Raising a 2-RDM bound without knowing the answer: 8 electrons in 8 orbitals of triplet 1,3-pentadiene with its C1–C2 bond stretched to 1.90 Å

Triplet 1,3-pentadiene (C₅H₈, SMILES C=C/C=C/C, with its heavy atoms numbered from the left), with its C1–C2 bond stretched from 1.43 to 1.90 Å. Bond lengths in Å: C2–C3 1.36; C1–H7 1.07. We keep 8 electrons in 8 localized ROHF/6-31G* orbitals of the triplet, and freeze the other 30. Filled in the mean field: 1 = σ(C1–H7), 2 = σ(C1–C2), 3 = π(C2–C3). Half filled: 4 = p(C1), 5 = p(C2) − p(C4). Empty: 6 = π*(C2–C3), 7 = σ*(C1–C2), 8 = σ*(C1–H7).

H = Σ h_pq E_pq + ½ Σ (pq|rs)(E_pq E_rs − δ_qr E_ps), where E_pq = a_p†a_q + b_p†b_q, and a and b annihilate up and down electrons. Our bounds are for this finite model, defined by these rounded integrals, with h_pq = h_qp, (pq|rs) = (qp|rs) = (rs|pq) and all others zero. Repulsion integrals under 15 were replaced by their mean field. All energies are in millihartree.
h11 = −3067, h22 = −3068, h33 = −2281, h44 = −2647, h55 = −1652, h66 = −1947, h77 = −2612, h88 = −2115, h12 = −117, h13 = 2, h14 = −1, h15 = 1, h17 = −63, h18 = −280, h23 = 1, h24 = −1, h25 = −1, h27 = −104, h28 = −46, h34 = −86, h35 = −210, h36 = −143, h45 = −33, h46 = 26, h56 = −280, h57 = 2, h58 = 1, h68 = 4, h78 = −56
(11|11) = 706, (11|22) = 360, (11|33) = 176, (11|44) = 480, (11|55) = 127, (11|66) = 179, (11|77) = 381, (11|88) = 646, (22|22) = 577, (22|33) = 313, (22|44) = 417, (22|55) = 201, (22|66) = 324, (22|77) = 555, (22|88) = 363, (33|33) = 425, (33|44) = 208, (33|55) = 300, (33|66) = 434, (33|77) = 326, (33|88) = 177, (44|44) = 551, (44|55) = 145, (44|66) = 211, (44|77) = 428, (44|88) = 466, (55|55) = 447, (55|66) = 317, (55|77) = 209, (55|88) = 127, (66|66) = 468, (66|77) = 342, (66|88) = 180, (77|77) = 577, (77|88) = 383, (88|88) = 646
(14|14) = 46, (17|17) = 21, (18|18) = 153, (24|24) = 29, (27|27) = 157, (28|28) = 17, (35|35) = 55, (36|36) = 111, (47|47) = 23, (48|48) = 27, (56|56) = 59, (67|67) = 15, (78|78) = 20
(11|27) = 107, (11|28) = 32, (11|34) = 27, (11|35) = 29, (11|36) = 22, (11|46) = −34, (11|56) = 29, (22|12) = 24, (22|17) = 32, (22|18) = 75, (22|34) = 19, (22|35) = 71, (22|36) = 65, (22|56) = 71, (33|18) = 21, (33|27) = −78, (33|34) = −25, (33|35) = 37, (33|36) = −25, (33|46) = 20, (33|56) = 40, (44|12) = 16, (44|18) = 104, (44|27) = 116, (44|34) = 33, (44|35) = 34, (44|36) = 21, (44|46) = −37, (44|56) = 34, (55|27) = −42, (55|34) = −16, (55|35) = −61, (55|56) = −67, (66|18) = 22, (66|27) = −86, (66|34) = −26, (66|35) = 32, (66|36) = −33, (66|46) = 23, (66|56) = 39, (77|12) = 18, (77|17) = 26, (77|18) = 86, (77|34) = 16, (77|35) = 74, (77|36) = 71, (77|46) = −17, (77|56) = 76, (88|27) = 108, (88|28) = 26, (88|34) = 26, (88|35) = 29, (88|36) = 20, (88|46) = −32, (88|56) = 29
(12|17) = 16, (12|18) = 18, (14|24) = 18, (14|48) = 30, (17|78) = 15, (18|27) = 39, (24|47) = 24, (27|34) = 16, (27|35) = −26, (27|36) = −32, (27|46) = −16, (27|56) = −27, (28|78) = 16, (35|36) = 34, (35|56) = 52, (36|46) = −15, (36|56) = 28

We want a good lower bound on the energy E of the lowest triplet, and will compare with a trial state only at the end. The variational 2-RDM (two-electron reduced density matrix) lower bound, or bootstrap, is a semidefinite program. Its unknowns are the one- and two-body moments (expectation values), and it minimizes ⟨H⟩ under conditions that the true state meets. The moments that it finds, the minimizer, need not be those of any state. They can be taken real, and averaged over spin rotations. For an open shell, averaging over rotations makes the program smaller but the bound weaker. We start with the sum rules ⟨N⟩ = 8, ⟨E_pq N⟩ = 8⟨E_pq⟩ and ⟨S²⟩ = 2, and with ⟨O†O⟩ ≥ 0 for every O that removes two electrons (the P condition), adds two (Q) or moves one (G). At each step we try further conditions, going on to larger ones, up to a limit, if none gains much. We shortlist them by their results, and from that list keep the cheapest that gains at least half as much as the best.

For orbital 1, say, n1 = E11, m1 = 2 − n1, q1 = n1 − 1, S1 is its spin, and z1, s1 and d1 project on zero, single and double occupation. Numbers are computed in floating point unless they are called proved. Proved bounds are rounded outwards. Unproved energies and gains can be off by 1 in their last digit, as we round them so that they add up. Working uses the printed numbers, an expectation value given without working uses the unrounded moments, and a 0 may be a small number rounded.

Step 1. P, Q and G give −12640.810. We show a few of the moments, rounded, in units of 10⁻⁴.
moment | meaning | minimizer
m3 | holes in π(C2–C3) | 1025
n6 | electrons in π*(C2–C3) | 967
n7 | electrons in σ*(C1–C2) | 716
m3n6 | holes in π(C2–C3) times electrons in π*(C2–C3) | 1592
m2n7 | holes in σ(C1–C2) times electrons in σ*(C1–C2) | 1266
m2m3 | holes in σ(C1–C2) times holes in π(C2–C3) | 660
S4·S5 | spin correlation of p(C1) and orbital 5 | 2065
S5·S6 | spin correlation of orbital 5 and π*(C2–C3) | −215
S3·S5 | spin correlation of π(C2–C3) and orbital 5 | −203
E63² | a pair from π(C2–C3) to π*(C2–C3) | −3215
E72² | a pair from σ(C1–C2) to σ*(C1–C2) | −3139
E81² | a pair from σ(C1–H7) to σ*(C1–H7) | −1861

Erdahl's T1 condition is ⟨O†O + OO†⟩ ≥ 0 for any sum O of products of three annihilators. The three-body terms cancel. T2 is like T1, but for products of a creator followed by two annihilators. The negative eigenvalues of the whole T1 matrix, over spin orbitals, add up to −4740 in those units, with most weight on products of the orbitals 356 (9%), 257 (9%), 247 (6%) and 346 (5%). Those of T2 add up to −19263, led by 3†35 (3%), 6†56 (3%), 5†36 (2%) and 3†36 (2%).

To find the numbered tests, we scan thousands of simple inequalities at the minimizer, and pick a few that it breaks, favouring short ones with a large estimated gain.

(1) An odd number of electrons in σ(C1–C2), orbital 5 and σ*(C1–C2) leaves a net spin. With Y = m2 − q5 − n7 and T = S2 − S5 + S7, Y + 2Tz is odd, so its square is at least 1, and averaging over rotations gives 3Y² + 4T² ≥ 3.
⟨Y²⟩ = ⟨1 + m2 + n7 + 2 z2 − s5 + 2 d7 − 2 m2q5 − 2 m2n7 + 2 q5n7⟩ = 10000 + 672 + 716 + 2(277) − 9745 + 2(303) − 2(5) − 2(1266) + 2(−4) = 253
⟨T²⟩ = ⟨¾ s2 + ¾ s5 + ¾ s7 − 2 S2·S5 + 2 S2·S7 − 2 S5·S7⟩ = ¾(118) + ¾(9745) + ¾(109) − 2(150) + 2(−54) − 2(155) = 6761
⟨3Y² + 4T² − 3⟩ = 3(253) + 4(6761) − 30000 = −2197, which is impossible.

(2) The spin of orbital 5 can couple to σ*(C1–C2) only while that holds one electron, and S5·S7 is −¾ in a singlet and ¼ in a triplet. So S5·S7 ≤ ¼ s7.
⟨¼ s7 − S5·S7⟩ = ¼(109) − 155 ≈ −128, which is impossible.

T2′ extends T2 by letting each of its two squares add its own single annihilators, on any of the same orbitals, to O. Three sets in braces give the orbitals for each of O's three factors. Doublet or quartet limits O to that spin. We can ask that a few orbitals have a positive reduced density matrix, with only the electron numbers and spins that the other orbitals can complete. Its higher moments are new unknowns, shared with any other condition on those orbitals.
A condition's cost is its number of Lagrange multipliers: one for an equation or inequality, and r(r + 1)/2 for each spin block with r rows, which makes 6304 for P, Q and G. Its least eigenvalue is that of its matrix at the current minimizer, in the moments' units, with a row for each distinct product of operators. Its gain is the rise in the bound when we add it and solve again. A density matrix has a row for each allowed state. Higher moments are chosen to make the least eigenvalue as large as possible, even where kept conditions share them.
To search for good orbitals for a type of condition, we estimate the gains of many choices, solve with up to three of the most promising, and list the best. Other candidates may just take the orbitals of a numbered test. In all we solve with 12 conditions, and list 9.
condition | cost | least eigenvalue | gain
(2) alone | 1 | – | 0.382
(1) alone | 1 | – | 0.810
density matrix of {5,7} | 15 | −64 | 0.385
doublet T1 on {2,7}{2,7}{4,5} | 36 | −200 | 2.177
T1 on {2,7}{2,7}{4,5} | 39 | −200 | 2.427
T2′ on {5}†{2,7}{2,7} | 56 | −192 | 0.950
(1) for every choice of orbitals | 168 | – | 1.514
doublet T2 on {2,5,7}†{2,4}{2,7} | 231 | −191 | 2.421
T2 on {2,5,7}†{2,4}{2,7} | 276 | −191 | 2.691
We keep doublet T1 on {2,7}{2,7}{4,5}, and the bound rises to −12638.633.

Step 2. From here on we mostly pick moments that have changed a lot, or that a test below depends on.
moment | meaning | last minimizer | minimizer
m2 | holes in σ(C1–C2) | 672 | 608
S1·S5 | spin correlation of σ(C1–H7) and orbital 5 | 53 | 54
S2·S5 | spin correlation of σ(C1–C2) and orbital 5 | 150 | 11
S5·S7 | spin correlation of orbital 5 and σ*(C1–C2) | 155 | 9
E63 | an electron from π(C2–C3) to π*(C2–C3) | −36 | −47

The negative eigenvalues of T1 add up to −4311, led by 356 (7%), 367 (7%), 247 (4%) and 346 (4%). Those of T2 add up to −19732, led by 3†26 (2%), 3†35 (2%), 6†56 (2%) and 7†27 (2%).

(3) W = S1·S2 − 3 S1·S5 vanishes unless σ(C1–H7) has an unpaired electron. If only orbital 2 has one too, W ≥ −¾, and if only 5 has, W ≥ −¾. If both have, W is −½ in the quartet and ½ ± ½√13 in the doublets. So, rounding down, W ≥ −(11/8) s1.
⟨(11/8) s1 + S1·S2 − 3 S1·S5⟩ = (11/8)(14) + (−15) − 3(54) ≈ −158, which is impossible.

(4) X = n7 − m2, the electrons in σ(C1–C2) and σ*(C1–C2) less 2, takes integer values, so X² ≥ X.
⟨X⟩ = ⟨n7 − m2⟩ = 667 − 608 = 59
⟨X²⟩ = ⟨m2 + n7 + 2 z2 + 2 d7 − 2 m2n7⟩ = 608 + 667 + 2(243) + 2(269) − 2(1141) = 17
⟨½X(X − 1)⟩ = ½(17) − ½(59) = −21, which is impossible.

(5) An odd number of electrons in σ(C1–H7), orbital 5 and σ*(C1–H7) leaves a net spin. With Y = m1 + q5 − n8 and T = S1 − S5 + S8, Y + 2Tz is odd, so 3Y² + 4T² ≥ 3.
⟨Y²⟩ = ⟨1 + m1 + n8 + 2 z1 − s5 + 2 d8 + 2 m1q5 − 2 m1n8 − 2 q5n8⟩ = 10000 + 234 + 222 + 2(110) − 9795 + 2(103) + 2(−1) − 2(437) − 2(−2) = 215
⟨T²⟩ = ⟨¾ s1 + ¾ s5 + ¾ s8 − 2 S1·S5 + 2 S1·S8 − 2 S5·S8⟩ = ¾(14) + ¾(9795) + ¾(17) − 2(54) + 2(−2) − 2(50) = 7157.5
⟨3Y² + 4T² − 3⟩ = 3(215) + 4(7157.5) − 30000 = −725, which is impossible.

We solve with 16 conditions, and list 11.
condition | cost | least eigenvalue | gain
(3) alone | 1 | – | 0.199
(4) alone | 1 | – | 0.049
density matrix of {2,7} | 15 | −2.6 | 0.050
density matrix of {1,5,8} | 105 | −6.7 | 0.422
(5) for every choice of orbitals | 168 | – | 0.663
doublet T2 on {2,7}†{4,6}{3,4,5} | 253 | −139 | 0.639
T2 on {2,5,7}†{2,4}{2,7} | 276 | −62 | 0.527
doublet T1 on {1,8}{2,4,8}{1,2,4,7} | 435 | −60 | 2.382
T1 on {1,8}{1,2,4,8}{1,2,7,8} | 451 | −60 | 2.799
T2 on {2,7}†{3,4,5,6}{3,4,5,6} | 606 | −171 | 1.513
T2′ on {2,3,4,6}†{3,5}{5,6} | 819 | −109 | 1.015
We keep doublet T1 on {1,8}{2,4,8}{1,2,4,7}, and the bound rises to −12636.251.

Step 3.
moment | meaning | last minimizer | minimizer
m1 | holes in σ(C1–H7) | 234 | 225
S1·S4 | spin correlation of σ(C1–H7) and p(C1) | 0 | −36
S4·S8 | spin correlation of p(C1) and σ*(C1–H7) | 3 | −34
E21 | an electron from σ(C1–H7) to σ(C1–C2) | 34 | 58
E87 | an electron from σ*(C1–C2) to σ*(C1–H7) | 4 | 26

The negative eigenvalues of T1 add up to −3975, led by 367 (7%), 356 (7%), 247 (5%) and 346 (4%). Those of T2 add up to −17350, led by 3†26 (3%), 2†27 (2%), 3†35 (2%) and 6†37 (2%).

(6) W = S1·S4 − S1·S5 vanishes unless σ(C1–H7) has an unpaired electron. If only orbital 4 has one too, W ≥ −¾, and if only 5 has, W ≥ −¼. If both have, W is 0 in the quartet and ±½√3 in the doublets. So, rounding down, W ≥ −⅞ s1.
⟨⅞ s1 + S1·S4 − S1·S5⟩ = ⅞(26) + (−36) − 52 ≈ −65, which is impossible.

We solve with 12 conditions, and list 7.
condition | cost | least eigenvalue | gain
(6) alone | 1 | – | 0.251
density matrix of {1,4,5} | 105 | −5.7 | 0.292
doublet T1 on {4,5,6}{4,5,6}{2,3,4,5} | 351 | −100 | 0.891
T1 on {3,4,6}{4,5,7}{2,3,4,6} | 981 | −121 | 2.332
T2′ on {3,4,5,6}†{3,5,6}{3,5,6} | 1068 | −127 | 1.799
doublet T2 on {3,5,6,7}†{4,5}{3,4,5,6} | 1176 | −114 | 0.877
T2 on {2,3,6,7}†{4,7}{2,4,5} | 1200 | −75 | 1.138
We keep T1 on {3,4,6}{4,5,7}{2,3,4,6}, and the bound rises to −12633.919.

Step 4.
moment | meaning | last minimizer | minimizer
d8 | σ*(C1–H7) doubly occupied | 79 | 81
S3·S4 | spin correlation of π(C2–C3) and p(C1) | 117 | 61
S3·S7 | spin correlation of π(C2–C3) and σ*(C1–C2) | 72 | 29
S5·S8 | spin correlation of orbital 5 and σ*(C1–H7) | 43 | 44
E53 | an electron from π(C2–C3) to orbital 5 | −1107 | −1105

The negative eigenvalues of T1 add up to −2078, led by 148 (7%), 158 (6%), 138 (6%) and 257 (4%). Those of T2 add up to −9602, led by 2†27 (3%), 6†56 (3%), 1†14 (2%) and 7†27 (2%).

(7) The spin of orbital 5 can couple to σ*(C1–H7) only while that holds one electron. So S5·S8 ≤ ¼ s8.
⟨¼ s8 − S5·S8⟩ = ¼(36) − 44 = −35, which is impossible.

The Brillouin conditions are ⟨[H, E_pq]⟩ = 0, which holds in any eigenstate.
We solve with 14 conditions, and list 9.
condition | cost | least eigenvalue | gain
(7) alone | 1 | – | 0.116
density matrix of {5,8} | 15 | −18 | 0.116
Brillouin conditions | 28 | – | 0.014
T2′ on {3,5,6}†{1,8}{1,8} | 259 | −59 | 0.854
T1 on {1,3,5}{5,6,8}{1,3,6,8} | 721 | −61 | 1.431
doublet T2 on {1,3,6,8}†{5,8}{1,5,6} | 990 | −67 | 0.863
T2′ on {3,4,5,6}†{3,5,6}{3,5,6} | 1068 | −49 | 1.079
T2 on {1,3,6,8}†{1,5}{5,6,8} | 1200 | −67 | 0.865
doublet T1 on {5,8}{3,5,6,8}{1,2,3,5,6,7} | 1485 | −61 | 1.199
We keep T2′ on {3,5,6}†{1,8}{1,8}, and the bound rises to −12633.065.

Step 5.
moment | meaning | last minimizer | minimizer
m1 | holes in σ(C1–H7) | 235 | 217
S1·S5 | spin correlation of σ(C1–H7) and orbital 5 | 52 | 4
S4·S5 | spin correlation of p(C1) and orbital 5 | 2253 | 2312
S5·S8 | spin correlation of orbital 5 and σ*(C1–H7) | 44 | 4
E72 | an electron from σ(C1–C2) to σ*(C1–C2) | −31 | −29

The negative eigenvalues of T1 add up to −2505, led by 148 (6%), 138 (6%), 257 (4%) and 158 (4%). Those of T2 add up to −11468, led by 6†56 (2%), 5†36 (2%), 1†14 (2%) and 7†27 (2%).

(8) The spin of σ(C1–H7) can't pair fully with p(C1) and σ*(C1–H7) at once. They have spin j ≤ 1, and its product with a spin ½ is at least −(j + 1)/2. So S1·(S4 + S8) ≥ −s1.
⟨s1 + S1·S4 + S1·S8⟩ = 17 + (−34) + (−4) = −21, which is impossible.

(9) Let T = S3 + S5 + S6, the spin of π(C2–C3), orbital 5 and π*(C2–C3), and R = S − T. They must couple to spin 1, so T·S = ½(S² + T² − R²) is 0 if T² = 0, and otherwise has these ranges: T² = ¾, −½ to 1; T² = 2, −1 to 2; T² = 15/4, −3/2 to 5/2. So 4 T² − 3 T·S ≥ 0.
⟨T²⟩ = ⟨¾ s3 + ¾ s5 + ¾ s6 + 2 S3·S5 + 2 S3·S6 + 2 S5·S6⟩ = ¾(483) + ¾(9824) + ¾(356) + 2(−165) + 2(65) + 2(−188) ≈ 7421
⟨T·R⟩ = ⟨S1·S3 + S2·S3 + S3·S4 + S3·S7 + S3·S8 + S1·S5 + S2·S5 + S4·S5 + S5·S7 + S5·S8 + S1·S6 + S2·S6 + S4·S6 + S6·S7 + S6·S8⟩ = 16 + 33 + 79 + 37 + 16 + 4 + 23 + 2312 + 23 + 4 + 1 + 13 + 41 + 25 + 1 = 2628
With T·S = T² + T·R, ⟨4 T² − 3 T·S⟩ = ⟨T² − 3 T·R⟩ = 7421 − 3(2628) = −463, which is impossible.

We solve with 10 conditions, and list 7.
condition | cost | least eigenvalue | gain
(9) alone | 1 | – | 0.750
Brillouin conditions | 28 | – | 0.030
density matrix of {1,4,8} | 105 | −1.7 | 0.595
doublet T1 on {3,5}{3,4,6,7}{4,5,6,7} | 528 | −38 | 1.141
T1 on {1,3,5}{5,6,8}{1,3,6,8} | 721 | −32 | 0.630
T2′ on {3,4,5,6}†{5,6}{3,4,5,6} | 1806 | −55 | 1.091
doublet T2 on {2,3,6,7}†{2,7}{2,3,4,6} | 1830 | −62 | 0.520
We keep (9) alone, and the bound rises to −12632.315.

Step 6.
moment | meaning | last minimizer | minimizer
m1 | holes in σ(C1–H7) | 217 | 212
n8 | electrons in σ*(C1–H7) | 186 | 185
S2·S6 | spin correlation of σ(C1–C2) and π*(C2–C3) | 13 | 1
S4·S6 | spin correlation of p(C1) and π*(C2–C3) | 41 | 11
E64 | an electron from p(C1) to π*(C2–C3) | 221 | 337

The negative eigenvalues of T1 add up to −2536, led by 148 (6%), 138 (6%), 257 (5%) and 158 (3%). Those of T2 add up to −11550, led by 2†27 (2%), 1†14 (2%), 6†56 (2%) and 7†27 (2%).

(10) An odd number of electrons in σ(C1–H7), p(C1) and σ*(C1–H7) leaves a net spin. With Y = m1 − q4 − n8 and T = S1 + S4 + S8, Y + 2Tz is odd, so 3Y² + 4T² ≥ 3.
⟨Y²⟩ = ⟨1 + m1 + n8 + 2 z1 − s4 + 2 d8 − 2 m1q4 − 2 m1n8 + 2 q4n8⟩ = 10000 + 212 + 185 + 2(95) − 9910 + 2(77) − 2(23) − 2(350) + 2(3) = 91
⟨T²⟩ = ⟨¾ s1 + ¾ s4 + ¾ s8 + 2 S1·S4 + 2 S1·S8 + 2 S4·S8⟩ = ¾(22) + ¾(9910) + ¾(32) + 2(−28) + 2(−3) + 2(−28) = 7355
⟨3Y² + 4T² − 3⟩ = 3(91) + 4(7355) − 30000 = −307, which is impossible.

Braces limit O to some orbitals. Occupation probabilities are only the diagonal of a density matrix: each pattern of up and down electrons on the orbitals gets a nonnegative probability.
We solve with 11 conditions, and list 7.
condition | cost | least eigenvalue | gain
Brillouin conditions | 28 | – | 0.052
occupation probabilities of {1,4,8} | 36 | −0.81 | 0.137
(10) for every choice of orbitals | 56 | – | 0.137
density matrix of {1,4,8} | 105 | −1.3 | 0.335
doublet T2 on {3,4,5,6,7}†{3,5,6}{3,5,6} | 1035 | −37 | 0.503
T1 on {2,3,5}{3,4,6}{2,4,5,6,7} | 1602 | −62 | 1.137
T2 on {3,4,5,6} | 2380 | −55 | 0.824
We keep T1 on {2,3,5}{3,4,6}{2,4,5,6,7}, and the bound rises to −12631.178.

We stop here, at our limit of six steps.

How much is still missing? The bound has risen by 9.632, while the sum of T2's negative eigenvalues, in units of 10⁻³, has gone from −1926 to −876. But that sum can't see what T2 itself misses, so a small one doesn't mean a small gap. To know, we need an upper bound.
A configuration lists the number of electrons in each orbital. The upper bound comes from a trial state, here the lowest triplet eigenvector, at −12625.630. Its main configurations, with their weights rounded down, are 22211000 89.3%, 22111100 3.4%, 22011200 2.0%, 20211020 1.8%, 02211002 0.62%, 21211010 0.56%. So the gap was 15.180 and is now 5.548, with 63% of it closed.

These six additions cost 3314. Leaving out each addition in turn would lose 1.427, 2.449, 0.190, 0.579, 0.579 and 1.137. For comparison, P, Q and G would leave 4.149 with all of T1 at a cost of 15792, or 0.919 with all of T2′ at a cost of 164856.

For the member of the multiplet with Sz = S, which S₊ annihilates, instead of the average over rotations, P, Q and G alone would cost 18200 and leave an energy gap of 3.878.

For the conditions that we kept, the Lagrange multipliers write H as a constant plus terms with nonnegative expectation values (a sum-of-squares certificate, too long to print). Rounding them and the trial state, checking in exact arithmetic and rounding the result outwards proves −12631.179 ≤ E ≤ −12625.629.
Evaluating the certificate in the trial state shows where the remaining gap is, rounded so as to add up: 0.480 in P, 0.244 in Q, 2.412 in G, 0.156 in doublet T1 on {2,7}{2,7}{4,5}, 0.744 in doublet T1 on {1,8}{2,4,8}{1,2,4,7}, 0.415 in T1 on {3,4,6}{4,5,7}{2,3,4,6}, 0.131 in T2′ on {3,5,6}†{1,8}{1,8}, 0.091 in (9) and 0.875 in T1 on {2,3,5}{3,4,6}{2,4,5,6,7}.